Classical Heisenberg spins on the tetragonal hyperhoneycomb net, with J₁, J₁′, J₂′ and J₂″

The infinite tetragonal hyperhoneycomb net has sites (0,1,−1), (0,0,0), (0,0,2), (1,0,3), repeated with periods (2,0,0), (0,2,0) and (1,1,6), with metric R² = 3x² + 3y² + z². Each site has a classical unit vector S in three dimensions, and H = Σ J Sᵢ·Sⱼ, counting each pair once, with couplings labelled by symmetry class.

class | R² | example | pairs per site
1 | 4 | (0,1,−1) to (0,0,0), Δz = ±1 | 1
1′ | 4 | (0,0,0) to (0,0,2), Δz = ±2 | 1/2
2′ | 12 | (0,0,0) to (0,2,0), ends share 1 class-1 neighbour | 1
2″ | 12 | (0,0,0) to (2,0,0) | 1

Bound the ground-state energy per site, E₀, for (J₁, J₁′, J₂′, J₂″) = (8, −6, 2, 3), (−4, 1, 1, −1), (8, 1, −8, 8) and (8, 7, 3, −2).

Decimal bounds are rounded outwards (lower ones down, upper ones up). The field that saturates the spins is rounded up, and gaps come from the printed bounds.

The Luttinger–Tisza method relaxes |S| = 1 on every site to ⟨|S|²⟩ = 1 on average. The energy is then a quadratic form in Fourier modes, so E₀ ≥ min λ(k), where λ is the lowest eigenvalue of Λ = ½ Σ J e^(ik·r), summed over the separations r from one sublattice to another. Here k·r = ux + vy + wz, and the sublattices are those of (0,0,0), (0,0,2), (1,0,3) and (0,1,−1). The nonzero upper entries are
Λ₁₁ = Λ₄₄ = J₂′ cos 2v + J₂″ cos 2u
Λ₁₂ = Λ₃₄ = (1/2)J₁′ e^(2iw)
Λ₁₄ = (1/2)J₁(e^(i(v−w)) + e^(i(−v−w)))
Λ₂₂ = Λ₃₃ = J₂′ cos 2u + J₂″ cos 2v
Λ₂₃ = (1/2)J₁(e^(i(u+w)) + e^(i(−u+w)))

Symmetric points of the zone, with some exact eigenvalues, are:
k₁ = (0°, 0°, 0°): (2J₂′ + 2J₂″ − 2J₁ − J₁′)/2, (J₁′ + 2J₂′ + 2J₂″ − 2J₁)/2, (2J₁ − J₁′ + 2J₂′ + 2J₂″)/2, (2J₁ + J₁′ + 2J₂′ + 2J₂″)/2
k₂ = (0°, 0°, 30°)
k₃ = (90°, 0°, 15°)
k₄ = (90°, 90°, 0°): (−J₁′ − 2J₂′ − 2J₂″)/2 (×2), (J₁′ − 2J₂′ − 2J₂″)/2 (×2)
k₅ = (90°, 90°, 15°): (−J₁′ − 2J₂′ − 2J₂″)/2 (×2), (J₁′ − 2J₂′ − 2J₂″)/2 (×2)

For (8, −6, 2, 3), in terms of each class's mean C = ⟨Sᵢ·Sⱼ⟩, the energy per site is E = 8C₁ − 3C₁′ + 2C₂′ + 3C₂″ ≥ −16. A squared sum of the spins a, b, c, … of a cluster is never negative, and averaging it over the cluster's symmetry images constrains these means. Brackets give the classes of its pairs. Elaborate squares can do better than simple ones, but are listed only where they match the best bound from λ.
On the triangle a (0,1,−1), b (0,0,0), c (0,2,0) [ab, ac in class 1; bc in 2′], ⟨|2a + b + c|²⟩ = 6 + 8C₁ + 2C₂′, so L₁ = 3 + 4C₁ + C₂′ ≥ 0. So E + 12 = 2L₁ + 3(1 − C₁′) + 3(1 + C₂″) ≥ 0.
In floating point, λ = −6, −3.5440, −9.8310, −8, −8 at the symmetric points. The least found is −9.9142, at k = (85.7°, 32.1°, 0°). A grid of N steps along each reciprocal period misses at most B(2π/N)²/8, where B sums bounds on Λ's second derivatives in those phases. With B = 53/6, the grids N = 8, 64, 8192 (refined only where needed, in interval arithmetic) have the least λ = −9.8770, −9.9113, −9.91415, and so prove E₀ ≥ −10.56, −9.9220, −9.9142, in 3 s. The eigenvector there would need |S|² = (1.79, 0.21, 0.21, 1.79) on the sublattices.
Coplanar spins at azimuth k·r + φ on the site at r (one φ for each sublattice), with k = (66.4°, 66.4°, 0°), φ = (0°, 0°, 180°, 180°), all at polar angle 90° (as whenever none is given), have C = (−0.400349, 1, −0.679441, −0.679441) and E ≤ −9.5999. Coplanar spins, optimized in the 16-site cell with periods (1,1,6), (4,0,0), (0,4,0) (directions not listed), have C = (−0.92875, 0.51450, 0.85749, −0.85749) and E ≤ −9.8309. So −9.9142 ≤ E₀ ≤ −9.8309. Relative to the size of the upper bound, the gaps were 63% (bonds), 22% (squares) and 0.85% (Luttinger–Tisza). The lower bound used only ⟨|S|²⟩ = 1, so it holds for every mode. The uniform mode has eigenvalue 10, so at magnetization M, E ≥ −9.9142 + 19.9142M², and a field h ≥ 39.83, which adds −hM, saturates the spins.

For (−4, 1, 1, −1), E = −4C₁ + (1/2)C₁′ + C₂′ − C₂″ ≥ −13/2.
On the sites of L₁, ⟨|2a − b − c|²⟩ = 6 − 8C₁ + 2C₂′, so L₂ = 3 − 4C₁ + C₂′ ≥ 0. So E + 9/2 = L₂ + (1/2)(1 + C₁′) + (1 − C₂″) ≥ 0.
Here λ = −9/2, −4.0311, −5/2, −1/2, −1/2 at the symmetric points. The least found is −9/2, at k₁.
Collinear spins with k = (0°, 0°, 0°), φ = (0°, 180°, 180°, 0°) have C = (1, −1, 1, 1) and E = −9/2. So E₀ = −9/2. The gaps were 44% (bonds) and 0 (squares).

For (8, 1, −8, 8), E = 8C₁ + (1/2)C₁′ − 8C₂′ + 8C₂″ ≥ −49/2.
Here λ = −17/2, −8.0156, −24.0062, −1/2, −1/2 at the symmetric points. The least found is −24.0062, at k₃. With B = 245/12, the grids N = 8, 64, 8192 each have the least λ = −24.0062, and so prove E₀ ≥ −25.6, −24.031, −24.0063, in 20 s.
Collinear spins with k = (0°, 0°, 0°), φ = (0°, 180°, 0°, 180°) have C = (−1, −1, 1, 1) and E = −17/2. Noncoplanar spins with k = (90°, 0°, 0°), φ = (0°, 180°, 0°, 180°) and polar angles (91.8°, 1.2°, 178.8°, 88.2°) have C = (−0.999781, −0.052336, 0.999561, 0.000987) and E ≤ −16.0130. Coplanar spins, optimized in the 16-site cell with periods (1,1,6), (4,0,0), (0,4,0) (directions not listed), have C = (−0.99985, −0.02486, 0.99969, −0.99969) and E ≤ −24.0062. So −24.0063 ≤ E₀ ≤ −24.0062. The gaps were 2.1% (bonds) and 0.00042% (Luttinger–Tisza, all from the grid and rounding).

For (8, 7, 3, −2), E = 8C₁ + (7/2)C₁′ + 3C₂′ − 2C₂″ ≥ −33/2.
On the rectangle a (0,0,0), b (2,0,0), c (0,0,2), d (2,0,2) [ac, bd in 1′; cd in 2′; ab in 2″; ad, bc in a further class 3, with R² = 16], ⟨|3b + d − 3a − c|²⟩ = 20 + 12C₁′ − 2C₂′ − 18C₂″ − 12C₃, so 10 + 6C₁′ − C₂′ − 9C₂″ − 6C₃ ≥ 0. On the tetrahedron a (0,0,0), b (2,0,0), c (0,2,0), d (0,0,2) [ad in 1′; ac in 2′; ab in 2″; bd, cd in 3; bc in a further class 5′, with R² = 24], ⟨|3a − 2b + c + 2d|²⟩ = 18 + 12C₁′ + 6C₂′ − 12C₂″ − 4C₃ − 4C₅′, so 9 + 6C₁′ + 3C₂′ − 6C₂″ − 2C₃ − 2C₅′ ≥ 0. On a (0,0,0), b (2,0,0), c (0,2,0), d (2,2,0), e (0,0,2), f (2,0,2) [ae, bf in 1′; ac, bd, ef in 2′; ab, cd in 2″; af, be, ce, df in 3; ad, bc in 5′; cf, de in a further class 6, with R² = 28], ⟨|a + b + 2c − d + 2e + f|²⟩ = 12 + 6C₁′ + 6C₂′ − 2C₂″ + 12C₃ + 2C₅′, so 6 + 3C₁′ + 3C₂′ − C₂″ + 6C₃ + C₅′ ≥ 0. Adding these three with weights 5, 3 and 6 cancels C₃ and C₅′ and leaves L₃ = 113 + 66C₁′ + 22C₂′ − 69C₂″ ≥ 0.
On a (0,0,0), b (2,0,0), c (0,0,2), d (1,0,3) [cd in 1; ac in 1′; ad, bd in a further class 2, with R² = 12; ab in 2″; bc in 3], ⟨|2a − b + 2c + d|²⟩ = 10 + 4C₁ + 8C₁′ − 4C₂″ + 2C₂ − 4C₃, so 5 + 2C₁ + 4C₁′ − 2C₂″ + C₂ − 2C₃ ≥ 0. On the square a (0,0,0), b (0,2,0), c (1,0,3), d (1,2,3) [ac, bd in 2; ab in 2′; cd in 2″; ad, bc in a further class 5, with R² = 24], ⟨|a − b − 2c + 2d|²⟩ = 10 − 2C₂′ − 8C₂″ − 8C₂ + 8C₅, so 5 − C₂′ − 4C₂″ − 4C₂ + 4C₅ ≥ 0. On the tetrahedron a (0,0,0), b (0,2,0), c (−1,0,3), d (1,0,3) [ac, ad in 2; ab, cd in 2′; bc, bd in 5], ⟨|2c + 2d − 3a − b|²⟩ = 18 + 14C₂′ − 24C₂ − 8C₅, so 9 + 7C₂′ − 12C₂ − 4C₅ ≥ 0. On a (0,1,−1), b (0,0,0), c (0,2,0), d (0,0,2), e (0,2,2) [ab, ac in 1; bd, ce in 1′; ad, ae in 2; bc in 2′; de in 2″; be, cd in 3], ⟨|2a + 2b + 2c + d + e|²⟩ = 14 + 16C₁ + 8C₁′ + 8C₂′ + 2C₂″ + 8C₂ + 8C₃, so 7 + 8C₁ + 4C₁′ + 4C₂′ + C₂″ + 4C₂ + 4C₃ ≥ 0. Adding these four with weights 16, 3, 3 and 8 cancels C₂, C₃ and C₅ and leaves 178 + 96C₁ + 96C₁′ + 50C₂′ − 36C₂″ ≥ 0, or L₄ = 89 + 48C₁ + 48C₁′ + 25C₂′ − 18C₂″ ≥ 0. So E + 21/2 = (234/167)L₁ + (8/501)L₃ + (25/501)L₄ + (17/334)(1 + C₁′) ≥ 0.
Here λ = −21/2, −7.7321, −7.6401, −9/2, −9/2 at the symmetric points. The least found is −21/2, at k₁.
Collinear spins with k = (0°, 0°, 0°), φ = (0°, 180°, 0°, 180°) have C = (−1, −1, 1, 1) and E = −21/2. So E₀ = −21/2. The gaps were 57% (bonds) and 0 (squares).